Diffusion coefficient of an exclusion process whose hops depend on four neighbours

Each site of an infinite chain is empty (0) or holds a particle (1). Strings of adjacent sites change at these rates:
001000 ⇌ 000100: 1 both ways
001001 ⇌ 000101: 1 both ways
001011 ⇌ 000111: 5 both ways
011001 ⇌ 010101: 5 both ways
011010 ⇌ 010110: 2 both ways
011011 ⇌ 010111: 5 both ways
101000 ⇌ 100100: 1 both ways
101001 ⇌ 100101: 2 both ways
101010 ⇌ 100110: 5 both ways
101011 ⇌ 100111: 1 both ways
111000 ⇌ 110100: 5 both ways
111001 ⇌ 110101: 1 both ways
111010 ⇌ 110110: 5 both ways
111011 ⇌ 110111: 5 both ways
In equilibrium the sites are independent, and 0, 1 have probabilities 1/3, 2/3. Particles are conserved, so there is no gap: if nothing else is conserved, hydrodynamics predicts that a wave of small wave number k relaxes at the rate Dk². Bound the Green–Kubo coefficient D.

Bounds are rounded outwards (lower ones down, upper ones up). Percentages come from the printed bounds, and the one after “at least” is rounded down.

The density is 2/3, and the particle number's variance per site is χ = 2/9. By the Varadhan–Spohn formula, Dχ is the infimum of ΣPc(d + δG)². The sum is over the forward moves, of probability P, rate c and particle displacement d, and δG is the change in any weighted count G of local patterns. G = 0 gives Dχ ≤ (2/729) + (4/729) + (8/729)(5) + (8/729)(5) + (8/729)(2) + (16/729)(5) + (4/729) + (8/729)(2) + (8/729)(5) + (16/729) + (8/729)(5) + (16/729) + (16/729)(5) + (32/729)(5) = 554/729, so D ≤ 277/81.

Upper bounds. Let N count a pattern, with * for any site. Scaling one count optimally removes b²/A, where b = ΣPc·d·δG and A = ΣPc·δG². For G = N(1*111) − N(111*1), the flux Pc, in units of 1/59049, splits by (d, δG) as (1, −1): 7040, (1, 0): 29482, (1, 1): 7936, (1, 2): 416. The distinct gains from a pattern of up to 5 sites that contains no 0, alone or less its mirror image:
G | b | A | D ≤
N(1**11) | 56/6561 | 4168/6561 | 3.420
N(1*111) | 32/2187 | 0.3495 | 3.417
N(1**11) − N(11**1) | 112/6561 | 0.2929 | 3.416
N(1*111) − N(111*1) | 64/2187 | 0.2818 | 3.407
Together, N(1*111) − N(111*1), N(1*11) − N(11*1) and N(1**11) − N(11**1) have A = [[16640,10176,10272], [10176,19008,−2736], [10272,−2736,17296]]/59049 and b = (64/2187, 0, 112/6561). The weights −A⁻¹b = (−0.338, 0.206, 0.175) remove b·A⁻¹b, and give D ≤ 3.389.

Lower bounds. Take other reversible rates a, of either sign, on the same moves, such that forward minus backward rates in a window equal h(window less its last site) − h(window less its first). Then ΣPa·δG = 0 for every G, and Cauchy–Schwarz gives Dχ ≥ (ΣPad)²/Σ(Pa²/c).
With each rule padded to 6 sites, take a = 3 for 001000→000100, 2 for 001001→000101, 6 for 001011→000111, −1 for 011001→010101, 4 for 011010→010110, 10 for 011011→010111, 2 for 101000→100100, 1 for 101001→100101, −1 for 101010→100110, 5 for 101011→100111, 6 for 111000→110100, 5 for 111001→110101, 10 for 111010→110110, 16 for 111011→110111. Then h = 3[**1**] − [**1*1] − 3[**11*] + 7[**111] + [*1**1] + 2[*1*1*] − 7[*1*11] − 3[*11**] + 7[*111*] + [1**1*] − [1*1**] − 7[11*1*] + 7[111**], where brackets test a pattern. So Dχ ≥ (14/9)²/(16574/3645), and D ≥ 2.394.

Optimizing over all patterns, or all such rates, within a window:
sites | independent choices of a | D ≥ | D ≤ | seconds
2 | – | – | 3.420 | <0.01
3 | – | – | 3.420 | <0.01
4 | – | – | 3.420 | <0.01
5 | – | – | 3.389 | 0.01
6 | 3 | 2.395 | 3.149 | 0.05
7 | – | – | 3.134 | 0.3
8 | 6 | 2.456 | 3.125 | 0.7
10 | 21 | 2.782 | – | 1

So 2.782 ≤ D ≤ 3.125, a width of 11% of the upper bound. The uncorrelated estimate G = 0 is too high by at least 9.4%. With the same rates at other densities (a on 8 sites, G on 7):
density | bound from G = 0 | D ≥ | D ≤
2/11 | 1.243 | 0.9502 | 1.089
2/5 | 2.274 | 1.341 | 1.924
6/7 | 4.144 | 3.806 | 4.066
18/19 | 4.625 | 4.564 | 4.614